Three-index conditions on a few orbitals: phosphine borane (H₃BPH₃), (8e, 8o)

The model geometry is C3v, with these bond lengths in Å: B–P 1.93; B–H1, B–H2, B–H3 1.22; P–H4, P–H5, P–H6 1.41. Angles: H1–B–P 104°, H4–P–B 118°. Dihedrals: H1–B–P–H4 −60°, H2–B–P–H4 180°. H is the Coulomb Hamiltonian of 8 electrons in the 8 natural orbitals of a ¹A′ CASSCF/cc-pVDZ solution, with 9 inner orbitals (7 a′, 2 a″) kept full. This finite model is defined by its integrals in double precision, and its lower bounds say nothing about the continuum.

Orbitals (Cs labels; main atomic weights; outer means beyond the valence shells):
1 (a′): σ(B–P, P–H); P 3s 60%, B 2p 16%
2 (a′): σ(B–P, P–H); P 3p 54%, H4/H5/H6 1s 29%
3 (a′): σ(P–H6); P 3p 44%, H6 1s 35%
4 (a″): σ(P–H4, P–H5); H4/H5 1s 53%, P 3p 44%
5 (a′): σ*(P–H); H4/H5/H6 1s 53%, P 3s 28%
6 (a′): σ*(P–H6); P 3p 51%, H6 1s 30%
7 (a″): σ*(P–H4, P–H5); P 3p 51%, H4/H5 1s 45%
8 (a′): partly outer

The determinant Φ with occupations |22220000⟩ lies at −368.8758 hartree. E is H's lowest singlet eigenvalue, in millihartree (mEh) from there, and −E will be called the correlation energy. On which orbitals must T1 and T2′ be imposed to mend the DQG lower bound?

Energy bounds are rounded outwards (lower ones down, upper ones up). The gaps and percentages that follow come from the printed numbers.

⟨H⟩ is linear in the one- and two-electron density matrices (the moments), so its minimum under conditions that every state obeys is a lower bound, here certified in interval arithmetic. The minimizing moments are called the optimum. With annihilators a, occupations n = a†a and their total N, ⟨B†B⟩ ≥ 0 for any linear combination B of monomials aa (D), a†a† (Q) or a†a (G). For aaa (T1) or a†aa (T2), the three-electron terms cancel in ⟨B†B + BB†⟩ ≥ 0. T2′ is ⟨B†B + CC†⟩ ≥ 0, where C is of type a†aa and B adds single annihilators to it. The moments are spin-invariant, and obey the sum rules ⟨X(N − 8)⟩ = ⟨XS_z⟩ = 0 for X = 1 or a†a.

Full CI (924 ¹A′ functions) gives a state Ψ with the leading weights |22220000⟩ 0.959, |22020200⟩ 0.0043, |22200020⟩ 0.0043, |20220002⟩ 0.0033, |21211010⟩ 0.0031, |21121100⟩ 0.0031 and occupations 1.990, 1.978, 1.974, 1.974, 0.023, 0.023, 0.023, 0.014. Ψ proves E ≤ −57.3649 and is numerically exact, so a lower bound's gap to that is its own slack. DQG gives E ≥ −76.21 in 0.2 s, a gap of 18.8451 mEh, or 33% of the correlation energy.

Restricted to k orbitals, T1 and T2′ are matrices with one row for each operator, or k(2k² − k + 1) spin-adapted rows. The DQG optimum, with (uncertified) occupations 1.975, 1.972, 1.971, 1.971, 0.027, 0.029, 0.029, 0.026, violates them by over 10⁻⁵ on 3 of the 28 pairs, 45 of the 56 triples and 70 of the 70 quadruples of orbitals. An eigenvalue is the least value of a condition's mean square over B with coefficients of norm 1. Each line below adds the conditions on one of the most violated sets to DQG, or on all sets of a size at once, as separate matrices.
orbitals | rows | lowest eigenvalue | E ≥ | DQG gap closed
{1,8} | 14 | −0.0017 | −76.16 | 0.3%
{2,3} | 14 | −0.0012 | −76.20 | 0.1%
{1,2,8} | 48 | −0.0063 | −75.48 | 3.9%
{2,5,8} | 48 | −0.0043 | −75.56 | 3.4%
{1,2,3} | 48 | −0.0040 | −76.00 | 1.1%
{1,2,5,8} | 116 | −0.012 | −72.17 | 21%
{1,3,5,6} | 116 | −0.0083 | −75.13 | 5.7%
{1,3,6,8} | 116 | −0.0081 | −75.30 | 4.8%
{1,2,3,8} | 116 | −0.0073 | −74.79 | 7.5%
all pairs | 392 | – | −76.15 | 0.3%
all triples | 2688 | – | −74.33 | 10%
all quadruples | 8120 | – | −69.58 | 35%

Now grow the best of those quadruples, 1, 2 [σ(B–P, P–H)], 5 [σ*(P–H)] and 8 [partly outer], by adding each time the orbital that exposes the lowest eigenvalue. The DQG optimum violates T1 on the set. Take B₁ = a₂↓a₂↑a₁↑ and B₂ = a₈↓a₈↑a₁↑ (braces are anticommutators).
rounded mean of | Ψ | DQG
{B₁†, B₁} = n₁↑n₂↑n₂↓ + (1−n₁↑)(1−n₂↑)(1−n₂↓) = 1 − n₁↑ − n₂↑ − n₂↓ + n₁↑n₂↑ + n₁↑n₂↓ + n₂↑n₂↓ | 0.9796 | 0.9875
{B₂†, B₂} = n₁↑n₈↑n₈↓ + (1−n₁↑)(1−n₈↑)(1−n₈↓) | 0.0063 | 0.0056
{B₁†, B₂} = [n₁↑ + (1−n₁↑)]a†₂↑a†₂↓a₈↓a₈↑ = a†₂↑a†₂↓a₈↓a₈↑ | −0.0579 | −0.0894
In the last column the cross term's size exceeds the Cauchy–Schwarz limit √(0.9875×0.0056) = 0.0744. For B = B₁ + 9B₂, ⟨B†B + BB†⟩ = 0.9875 + 81×0.0056 − 18×0.0894 = −0.1681, against 0.4477 in Ψ.
The DQG optimum violates T2′ on the set. Take B₁ = a†₂↓a₈↑a₅↑ and B₂ = a†₅↓a₈↑a₂↑.
rounded mean of | Ψ | DQG
{B₁†, B₁} = (1−n₂↓)n₅↑n₈↑ + n₂↓(1−n₅↑)(1−n₈↑) = n₂↓ − n₂↓n₅↑ − n₂↓n₈↑ + n₅↑n₈↑ | 0.9779 | 0.9865
{B₂†, B₂} = n₂↑(1−n₅↓)n₈↑ + (1−n₂↑)n₅↓(1−n₈↑) | 0.0050 | 0.0015
{B₁†, B₂} = −[n₈↑ + (1−n₈↑)]a†₅↑a†₅↓a₂↓a₂↑ = −a†₅↑a†₅↓a₂↓a₂↑ | 0.0321 | 0.0540
In the last column the cross term's size exceeds the Cauchy–Schwarz limit √(0.9865×0.0015) = 0.0385. For B = B₁ − 13B₂, ⟨B†B + BB†⟩ = 0.9865 + 169×0.0015 − 26×0.0540 = −0.1640, against 0.9883 in Ψ. With 116 rows on {1,2,5,8} (0.3 s), E ≥ −72.17: 21% of the DQG gap is closed.

Adding orbital 3, 4, 6 or 7 would expose an eigenvalue of −0.0057, −0.0044, −0.0048 or −0.0034, so 3 [σ(P–H6)] is next. The previous optimum violates T2′ on the enlarged set. Take B₁ = a†₂↓a₈↑a₃↑, B₂ = a†₃↓a₈↑a₃↑ and B₃ = a†₃↓a₈↑a₂↑.
rounded mean of | Ψ | optimum
{B₁†, B₁} = (1−n₂↓)n₃↑n₈↑ + n₂↓(1−n₃↑)(1−n₈↑) = n₂↓ − n₂↓n₃↑ − n₂↓n₈↑ + n₃↑n₈↑ | 0.0140 | 0.0119
{B₂†, B₂} = n₃↑(1−n₃↓)n₈↑ + (1−n₃↑)n₃↓(1−n₈↑) | 0.0049 | 0.0037
{B₃†, B₃} = n₂↑(1−n₃↓)n₈↑ + (1−n₂↑)n₃↓(1−n₈↑) | 0.0044 | 0.0026
{B₁†, B₂} = −[n₃↑n₈↑ − (1−n₃↑)(1−n₈↑)]a†₃↓a₂↓ = (1 − n₃↑ − n₈↑)a†₃↓a₂↓ | −0.0020 | −0.0023
{B₁†, B₃} = −[n₈↑ + (1−n₈↑)]a†₃↑a†₃↓a₂↓a₂↑ = −a†₃↑a†₃↓a₂↓a₂↑ | −0.0033 | −0.0039
{B₂†, B₃} = [(1−n₃↓)n₈↑ − n₃↓(1−n₈↑)]a†₃↑a₂↑ = −(n₃↓ − n₈↑)a†₃↑a₂↑ | −0.0020 | −0.0023
For B = B₁ + B₂ + 2B₃, the last column gives ⟨B†B + BB†⟩ = 0.0119 + 0.0037 + 4×0.0026 − 2×0.0023 − 4×0.0039 − 4×0.0023 = −0.0034, against 0.0113 in Ψ. With 230 rows on {1,2,3,5,8} (0.5 s), E ≥ −71.12: 27% of the DQG gap is closed.

Adding orbital 4, 6 or 7 would expose an eigenvalue of −0.0070, −0.0086 or −0.0052, so 6 [σ*(P–H6)] is next. The previous optimum violates T1 on the enlarged set. Take B₁ = a₃↑a₁↓a₁↑, B₂ = a₅↓a₅↑a₃↑ and B₃ = a₆↓a₆↑a₃↑.
rounded mean of | Ψ | optimum
{B₁†, B₁} = n₁↑n₁↓n₃↑ + (1−n₁↑)(1−n₁↓)(1−n₃↑) = 1 − n₁↑ − n₁↓ − n₃↑ + n₁↑n₁↓ + n₁↑n₃↑ + n₁↓n₃↑ | 0.9808 | 0.9810
{B₂†, B₂} = n₃↑n₅↑n₅↓ + (1−n₃↑)(1−n₅↑)(1−n₅↓) | 0.0101 | 0.0093
{B₃†, B₃} = n₃↑n₆↑n₆↓ + (1−n₃↑)(1−n₆↑)(1−n₆↓) | 0.0046 | 0.0019
{B₁†, B₂} = [n₃↑ + (1−n₃↑)]a†₁↑a†₁↓a₅↓a₅↑ = a†₁↑a†₁↓a₅↓a₅↑ | −0.0122 | −0.0092
{B₁†, B₃} = [n₃↑ + (1−n₃↑)]a†₁↑a†₁↓a₆↓a₆↑ = a†₁↑a†₁↓a₆↓a₆↑ | −0.0217 | −0.0476
{B₂†, B₃} = [n₃↑ + (1−n₃↑)]a†₅↑a†₅↓a₆↓a₆↑ = a†₅↑a†₅↓a₆↓a₆↑ | 0.0040 | 0.0046
For B = B₁ − 5B₂ + 14B₃, the last column gives ⟨B†B + BB†⟩ = 0.9810 + 25×0.0093 + 196×0.0019 + 10×0.0092 − 28×0.0476 − 140×0.0046 = −0.2989, against 1.0893 in Ψ.
The previous optimum violates T2′ on the enlarged set. Take B₁ = a†₈↓a₃↑a₁↑, B₂ = a†₂↓a₅↑a₃↑ and B₃ = a†₃↓a₆↑a₃↑.
rounded mean of | Ψ | optimum
{B₁†, B₁} = n₁↑n₃↑(1−n₈↓) + (1−n₁↑)(1−n₃↑)n₈↓ = n₈↓ + n₁↑n₃↑ − n₁↑n₈↓ − n₃↑n₈↓ | 0.9777 | 0.9766
{B₂†, B₂} = (1−n₂↓)n₃↑n₅↑ + n₂↓(1−n₃↑)(1−n₅↑) | 0.0100 | 0.0093
{B₃†, B₃} = n₃↑(1−n₃↓)n₆↑ + (1−n₃↑)n₃↓(1−n₆↑) | 0.0051 | 0.0026
{B₁†, B₂} = [n₃↑ + (1−n₃↑)]a†₁↑a†₂↓a₈↓a₅↑ = a†₁↑a†₂↓a₈↓a₅↑ | 0.0142 | 0.0332
{B₁†, B₃} = [n₃↑ + (1−n₃↑)]a†₁↑a†₃↓a₈↓a₆↑ = a†₁↑a†₃↓a₈↓a₆↑ | 0.0137 | 0.0257
{B₂†, B₃} = −[n₃↑ + (1−n₃↑)]a†₃↓a†₅↑a₆↑a₂↓ = −a†₃↓a†₅↑a₆↑a₂↓ | −0.0034 | −0.0041
For B = B₁ − 9B₂ − 16B₃, the last column gives ⟨B†B + BB†⟩ = 0.9766 + 81×0.0093 + 256×0.0026 − 18×0.0332 − 32×0.0257 − 288×0.0041 = −0.2053, against 1.4201 in Ψ. With 402 rows on {1,2,3,5,6,8} (1.3 s), E ≥ −65.42: 57% of the DQG gap is closed.

Adding orbital 4 or 7 would expose an eigenvalue of −0.0046 or −0.0051, so 7 [σ*(P–H4, P–H5)] is next. The previous optimum violates T2′ on the enlarged set. Take B₁ = a†₅↓a₇↑a₆↑, B₂ = a†₆↓a₇↑a₆↑ and B₃ = a†₇↓a₆↑a₅↑.
rounded mean of | Ψ | optimum
{B₁†, B₁} = (1−n₅↓)n₆↑n₇↑ + n₅↓(1−n₆↑)(1−n₇↑) = n₅↓ − n₅↓n₆↑ − n₅↓n₇↑ + n₆↑n₇↑ | 0.00515 | 0.00516
{B₂†, B₂} = n₆↑(1−n₆↓)n₇↑ + (1−n₆↑)n₆↓(1−n₇↑) | 0.00375 | 0.00440
{B₃†, B₃} = n₅↑n₆↑(1−n₇↓) + (1−n₅↑)(1−n₆↑)n₇↓ | 0.00660 | 0.00338
{B₁†, B₂} = −[n₆↑n₇↑ − (1−n₆↑)(1−n₇↑)]a†₆↓a₅↓ = (1 − n₆↑ − n₇↑)a†₆↓a₅↓ | 0.00000 | −0.00055
{B₁†, B₃} = [n₆↑ + (1−n₆↑)]a†₇↑a†₇↓a₅↓a₅↑ = a†₇↑a†₇↓a₅↓a₅↑ | 0.00404 | 0.00409
{B₂†, B₃} = [n₆↑ + (1−n₆↑)]a†₇↑a†₇↓a₆↓a₅↑ = a†₇↑a†₇↓a₆↓a₅↑ | 0.00196 | 0.00166
For B = 2B₁ + B₂ − 2B₃, the last column gives ⟨B†B + BB†⟩ = 4×0.00516 + 0.00440 + 4×0.00338 − 4×0.00055 − 8×0.00409 − 4×0.00166 = −0.00300, against 0.01059 in Ψ. With 644 rows on {1,2,3,5,6,7,8} (1.7 s), E ≥ −62.65: 72% of the DQG gap is closed.

Orbital 4 [σ(P–H4, P–H5)] comes last. With 968 rows on {1,2,3,4,5,6,7,8} (4.1 s), E ≥ −57.5408: 99.1% of the DQG gap is closed, and 0.1759 mEh (0.31% of the correlation energy) is left.

Leaving one orbital out loses part of the full gain, from DQG to T1 and T2′ on all orbitals:
orbital | occupation in Ψ | E ≥ | share of the full gain lost
1 [σ(B–P, P–H)] | 1.990 | −66.72 | 49%
2 [σ(B–P, P–H)] | 1.978 | −66.95 | 50%
3 [σ(P–H6)] | 1.974 | −64.11 | 35%
4 [σ(P–H4, P–H5)] | 1.974 | −62.65 | 27%
5 [σ*(P–H)] | 0.023 | −65.41 | 42%
6 [σ*(P–H6)] | 0.023 | −64.57 | 38%
7 [σ*(P–H4, P–H5)] | 0.023 | −63.07 | 30%
8 [partly outer] | 0.014 | −64.44 | 37%

So 6 of the 8 orbitals, with 42% of the rows, bring 58% of what all 8 gain.